Band minimum with Rashba spin–orbit coupling, in a rectangular lattice with plane group p2gg

A spin-½ particle in the infinite plane has H = p² + 0.3 p₁σy − 0.3 p₂σx + V, where p₁ and p₂ are the components of −i∇ along ∇x and across it (on the side of ∇y), and

V = −1.5 C₁ + 2 C₂
C₁ = sin x sin 2y
C₂ = cos x cos 3y

The coordinates are the phases bᵢ·r of the cell's reciprocal basis, so ∇² = ∂x² + 0.5∂y², with energies in units of ħ²b₁²/2m. Reciprocal vectors G = (h, j) have integer entries, and |G|² = h² + 0.5j². Bound its least energy E₁ over all Bloch vectors.

Bounds are rounded outwards (lower ones down, upper ones up), and squared distances are rounded up. Percentages come from the printed numbers.

Term by term V ≥ −(1.5×1 + 2×1) = −3.5, and subdividing the cell proves V ≥ v = −2.41. First bound E₀, the least energy of p² + V, whose eigenfunction is positive and so fully symmetric.

function | t = p² | mean square
f₁ = 1 | 0 | 1
f₂ = sin x sin 2y | 3 | 1/4
f₃ = cos 2x | 4 | 1/2
f₄ = sin 2x sin y | 4.5 | 1/4
f₅ = cos x cos 3y | 5.5 | 1/4
f₆ = cos 4y | 8 | 1/2
f₇ = cos 2x cos 4y | 12 | 1/4
f₈ = sin 2x sin 5y | 16.5 | 1/4

C₁f₁ = f₂
C₂f₁ = f₅
Vf₁ = −1.5 f₂ + 2 f₅
C₁f₂ = (1/4) f₁ − (1/4) f₃ − (1/4) f₆ + (1/4) f₇
C₂f₂ = −(1/4) f₄ + (1/4) f₈
Vf₂ = −0.375 f₁ + 0.375 f₃ − 0.5 f₄ + 0.375 f₆ − 0.375 f₇ + 0.5 f₈

Orthogonal to f₁ and f₂, p² + V ≥ t + v ≥ 1.5 − 2.41 = −0.91. So E = −0.911 is a lower bound if the Schur complement of p² + V − E on f₁ and f₂ is nonnegative. Each other function lowers that by at most the product of its couplings over t + v − E, which leaves [[a, b], [b, c]], with
a = 0.911 − 1/4.001 ≥ 0.661
c = 0.97775 − 0.0703125/2.501 − 0.0625/3.001 − 0.0703125/6.501 − (9/256)/10.501 − 0.0625/15.001 ≥ 0.9104
b = −0.375
As a > 0 and ac ≥ b², E₀ ≥ −0.911. From above, f₁ + u f₂ has energy (−0.75 u + 0.75 u²)/(1 + 0.25 u²), and u = 0.47 gives E₀ ≤ −0.177. More functions give −0.35131 ≤ E₀ ≤ −0.35130.

Without V the least energy is min [p² − 0.3 |p|] = −0.0225, so E₁ ≥ −2.4325. Multiplying the minimizing spinor plane wave by that eigenfunction gives E₁ ≤ E₀ − 0.0225 ≤ −0.3738. Completing squares, H = (p₁ + 0.15σy)² + (p₂ − 0.15σx)² − 0.045 + V. A gauge field, even a matrix one, can't bring the kinetic energy below that of the spinor's modulus, so this diamagnetic inequality gives E₁ ≥ E₀ − 0.045 ≥ −0.3964. Or give a share s of p² to the spin terms and the rest to V, and add the two parts' least energies. These rows include the best of s = 0.1, 0.2, …, 0.9:

s | spin part ≥ | lattice part ≥ | E₁ ≥
0.2 | −0.1125 | −0.4287 | −0.5412
0.4 | −0.0563 | −0.5462 | −0.6025

V's symmetries, with the spin turned to match, and time reversal leave 1/4 of the zone, a quadrilateral with corners Γ = (0, 0), Y = (0, 1/2), X = (1/2, 0) and S = (1/2, 1/2). Keep 366 spinor waves, and use H ≥ p² − 0.3 |p| − 2.41 on the rest, with |p| ≥ |G| − max |k|, in a Schur complement at energy 0.4, to get a lower matrix. Cut the domain into cells, and let μ be the lower matrix's least eigenvalue at k, which is at most the lowest band there. For any point c, μ − |k − c|² is concave in k, so its least value at the corners bounds the whole cell. With rounded entries, eight triangles give E₁ ≥ −0.3842:

corners | μ there | c | squared distance to c | least difference
Γ, (0, 1/4), (1/8, 1/8) | −0.3588, −0.3758, −0.3780 | (0.07, 0.18) | 0.0211, 0.0074, 0.0046 | −0.3832
Γ, (1/4, 0), (1/4, 1/4) | −0.3588, −0.3701, −0.3573 | (0.15, 0.07) | 0.0250, 0.0125, 0.0262 | −0.3838
(0, 1/4), Y, (1/4, 1/4) | −0.3758, −0.3448, −0.3573 | (0.09, 0.25) | 0.0081, 0.0394, 0.0256 | −0.3842
(1/8, 1/8), (0, 1/4), (1/8, 1/4) | −0.3780, −0.3758, −0.3736 | (0.07, 0.18) | 0.0046, 0.0074, 0.0055 | −0.3832
(1/8, 1/8), (1/8, 1/4), (1/4, 1/4) | −0.3780, −0.3736, −0.3573 | (0.12, 0.15) | 0.0004, 0.0051, 0.0219 | −0.3792
(1/4, 0), X, (1/4, 1/4) | −0.3701, −0.2716, −0.3573 | (0.25, 0.07) | 0.0025, 0.0650, 0.0162 | −0.3735
(1/4, 1/4), Y, S | −0.3573, −0.3448, −0.2038 | (0.14, 0.36) | 0.0182, 0.0294, 0.1394 | −0.3755
(1/4, 1/4), X, S | −0.3573, −0.2716, −0.2038 | (0.26, 0.24) | 0.0002, 0.0864, 0.0914 | −0.3580

Ritz's value at about (0.150, 0), found by the bisection below, gives E₁ ≤ −0.378819. The slack is the distance to the best upper bound, as a share of E₀ − E₁ ≈ 0.0275. Now bisect the worst cell repeatedly, each half keeping its parent's bound if that is better. Here the corner values and distances aren't rounded.

method | E₁ ≥ | slack | time
diamagnetic | −0.3964 | 64% | –
sharing, s = 0.2 | −0.5412 | 590% | –
two triangles | −0.3953 | 60% | 0.3 s
eight triangles | −0.3836 | 17% | 1.7 s
30 triangles | −0.37898 | 0.59% | 7.6 s
120 triangles | −0.378823 | 0.015% | 28 s

So −0.378823 ≤ E₁ ≤ −0.378819. At Γ the band is at least −0.3588, so the minimum isn't there. The spin terms gain between 1.22 and 1.23 times what they do without V. At other couplings:

spin–orbit terms times | E₀ − E₁ | without V | a near-best k
0.5 | [0.0068, 0.0069] | 0.0056 | (0.07, 0)
1 | [0.0275, 0.0276] | 0.0225 | (0.15, 0)
1.5 | [0.0622, 0.0623] | 0.0506 | (0.23, 0)